Antiferromagnetic spin-1 bosons on the honeycomb lattice at filling 1/2

Each site of the infinite honeycomb lattice holds any number of spin-1 bosons, with Cartesian components a, b, c, total number n and total spin S. A site has 3 neighbours.
H = −Σ_⟨ij⟩ K_ij + Σ u_i, with K_ij = a_i†a_j + b_i†b_j + c_i†c_j + h.c. and u = n(n − 1) + ¼(S² − 2n).
Bound e, the lowest energy per site at mean density ⟨n⟩ = 1/2.

Bounds and percentage ranges are rounded outwards (lower ends down, upper ends up). Gaps and other percentages come from the printed numbers.

Anderson's bound writes H as a sum of overlapping cluster Hamiltonians h, each at least its lowest level. A chemical potential handles the density: replacing u by v = u + 3n shifts e by 1.5. Each h conserves N = Σ n, so small N can be diagonalized (levels at or near the minimum are rounded down, to certified floors). For the tail of large N, h is bounded by a sum of one-site floors, since ±K_ij ≤ n_i + n_j, and S² ≥ 0 gives u ≥ −(3/2)n + n².
A bond has h = −K₁₂ + (1/3)(v₁ + v₂). For N = 0…2 the lowest levels are 0, −0.0001, 0.16. For whole n the floor is (1/3)n² − 0.5n ≥ 0.6n − 13/15 on each end, so h ≥ 0.6N − 26/15, which is at least 0.0666 from N = 3 on. So e ≥ −1.5 + 3/2 × (−0.0001) ≥ −1.501.

Trial states bound e from above. The best Gutzwiller product of one-site states that was found has probabilities P(0), P(1), … ≈ 0.573, 0.358, 0.064, 0.005, <0.001, … with a condensate amplitude of 0.70. From its unrounded amplitudes, on-site energy 0.14623 and hopping −1.45717 give e ≤ −1.310. Products of clusters of 2 sites, holding 1/3 of the bonds, give −1.315.

In the table, a cluster's bonds first have equal weights within a class, each with its share of its ends. Then each u, n and bond gets its own weight. The chemical potential is optimized for every entry. Sectors up to the listed N are certified one by one, on symmetric states, which hold the lowest level by Perron–Frobenius. A star is all the bonds at one site. Gaps from the reweighted bounds to −1.315 are relative to T = 1.46, the size of the hopping energy in the cluster product.
clusters | sites | N ≤ | states in the largest sector | e ≥ (equal) | e ≥ (reweighted) | gap | seconds
bonds | 2 | 11 | 2184 | −1.501 | −1.501 | 13% | 0.2
pairs of adjacent bonds | 3 | 5 | 678 | −1.449 | −1.449 | 9.2% | 0.1
stars | 4 | 8 | 14472 | −1.444 | −1.444 | 8.8% | 1

For the stars, leaving the weights of n or of u unoptimized gives −1.444 or −1.444. With all weights free, also making equivalent sites agree on every P(n) up to n = 4 adds nothing visible. At the reweighted optimum (−1.444) the 4-site cluster has N = 2, and P(n) ≈ 0.552, 0.396, 0.052, <0.001, … on a site of degree 3, against 0.572, 0.362, 0.062, 0.004, <0.001, … in the cluster product. Thus −1.444 ≤ e ≤ −1.315, and the Gutzwiller bound is too high by 0.34% to 9.2% of T.

With the hopping scaled by s, using reweighted stars:
s | e ≥ | Gutzwiller e ≤
1/4 | −0.331 | −0.261
1/2 | −0.698 | −0.595
3/4 | −1.070 | −0.949
5/4 | −1.817 | −1.676
3/2 | −2.192 | −2.045
2 | −2.941 | −2.786
As e is concave in s, the true hopping energy at s = 1 is at least (−2.941 + 1.315)/1 = −1.626 and at most (−1.315 + 0.331)/0.75 = −1.312.